Bounds on He₄⁶⁺ (pair of crossed bonds 3R/2 apart, R = 1.25 bohr) carried over from other molecules

Two electrons move in the continuum around fixed nuclei: the bonds He(1)–He(2) and He(3)–He(4) have length R and are perpendicular to each other and to the line between their midpoints, which are 3R/2 apart, where R = 1.25. In atomic units Ĥ = h₁ + h₂ + 1/r₁₂, with h = −∇²/2 − 2/r_He(1) − 2/r_He(2) − 2/r_He(3) − 2/r_He(4). Energies omit the nuclear repulsion, 2·4/1.25 + 4·4/2.0729 ≈ 14.119. The point group is D2d, with He(1) at (0.44, −0.44, −0.94), He(2) at (−0.44, 0.44, −0.94), He(3) at (0.44, 0.44, 0.94) and He(4) at (−0.44, −0.44, 0.94). How well do certified results for other charges and sizes bound the energy E of its lowest singlet and triplet, with no new integral?

Bounds are rounded outwards (lower ones down, upper ones up), with L/κ and its weighted sum rounded down and the cost of missing charge up. Percentages come from the printed numbers.

Let another molecule have the certified lower bound L, and fit on some of these centres when enlarged κ times. Scaling gives κT − ΣZ/r + 1/r₁₂ ≥ L/κ with its charges Z, where T is the kinetic energy. Averaging over equivalent placings shares those charges out. From a library of solved molecules of comparable charge and size, a linear program picks some, with weights w that use no more repulsion than Ĥ has (Σw ≤ 1), and leave a share t = 1 − Σwκ ≥ 0 of T. If charges totalling z are missing once w is rounded down, they and tT are bounded like a hydrogenic atom, which costs z²/t for singlets and 5z²/(8t) for triplets. Then E is at least Σ wL/κ less that cost. Each row names a molecule, its charges and the centres that it is put on, and κ is the first two centres' distance here over that in the molecule (rounded up if irrational). The linear program is run with molecules of up to two, three and then four centres, and a run is left out if it closes under a tenth of the remaining gap to the direct upper bound below.

singlets of diatomics | L | κ | Z at He(1) | L/κ | w
Li₂⁴⁺ (3, 3) on He(1), He(3) | −10.670 | 2.07289/3 ≈ 0.69097 | 1.5 | −15.443 | 0.666
C₂¹⁰⁺ (6, 6) on He(1), He(3) | −44.857 | 2.07289/1.25 ≈ 1.65832 | 3 | −27.050 | 0.284
C₂¹⁰⁺ (6, 6) on He(1), He(3) | −43.354 | 2.07289/1.5 ≈ 1.38193 | 3 | −31.373 | 0.048
weighted sum |  | 0.99748154 | 1.995 | −19.4732 | 0.998

With z = 4·0.005 and t = 0.00251846, E ≥ −19.4732 − 0.1589 = −19.6321.

singlets of up to four centres | L | κ | Z at He(1) | L/κ | w
Li₂H₂⁶⁺ (3, 3, 1, 1) on He(1), He(2), He(3), He(4) | −15.482 | 1.25/1.25 = 1 | 2 | −15.482 | 1
weighted sum |  | 1 | 2 | −15.4820 | 1

No charge is missing, so E ≥ −15.4820. From above, the library's best singlet trial function for this shape, that of He₂H₂⁴⁺ (2, 2, 1, 1) on He(1), He(2), He(3), He(4), with κ = 5/6, has T ≤ 3.428, 1/r₁₂ ≤ 0.846 and Σ1/r ≥ 2.640 at He(1)/He(2) and 0.860 at He(3)/He(4), so E ≤ 3.428/(5/6)² + (0.846 − 4·2.640 − 4·0.860)/(5/6) ≤ −10.848.

triplets of diatomics | L | κ | Z at He(1) | L/κ | w
Li₂⁴⁺ (3, 3) on He(1), He(3) | −10.670 | 2.07289/3 ≈ 0.69097 | 1.5 | −15.443 | 0.666
C₂¹⁰⁺ (6, 6) on He(1), He(3) | −44.837 | 2.07289/1.25 ≈ 1.65832 | 3 | −27.038 | 0.284
C₂¹⁰⁺ (6, 6) on He(1), He(3) | −43.352 | 2.07289/1.5 ≈ 1.38193 | 3 | −31.371 | 0.048
weighted sum |  | 0.99748154 | 1.995 | −19.4697 | 0.998

With z = 4·0.005 and t = 0.00251846, E ≥ −19.4697 − 0.0993 = −19.5690.

triplets of up to four centres | L | κ | Z at He(1) | L/κ | w
Li₂H₂⁶⁺ (3, 3, 1, 1) on He(1), He(2), He(3), He(4) | −14.803 | 1.25/1.25 = 1 | 2 | −14.803 | 1
weighted sum |  | 1 | 2 | −14.8030 | 1

No charge is missing, so E ≥ −14.8030. From above, the library's best triplet trial function for this shape, that of HeH₃³⁺ (2, 1, 1, 1) on He(1), He(2), He(3), He(4), with κ = 5/6, has T ≤ 2.910, 1/r₁₂ ≤ 0.439 and Σ1/r ≥ 2.454 at He(1), 1.210 at He(2) and 1.398 at He(3)/He(4), so E ≤ 2.910/(5/6)² + (0.439 − 2·2.454 − 2·1.210 − 4·1.398)/(5/6) ≤ −10.786.

Solving this system directly shows the losses. In brackets is each bound's distance from the direct upper bound, relative to the ionization energy (the ion's ground energy, from a separate trial function, less this level's upper bound: −6.218 + 11.659 = 5.441 for ¹A₁, −6.218 + 11.394 = 5.176 for ³B₂):

spin | direct enclosure | direct, without electron repulsion | carried lower bounds | carried upper bound
singlet | [−11.6598215, −11.6597366] | −12.438 (14%) | −19.6321 (147%), −15.4820 (70%) | −10.848 (15%)
triplet | [−11.3945839, −11.3945710] | −11.935 (10%) | −19.5690 (158%), −14.8030 (66%) | −10.786 (12%)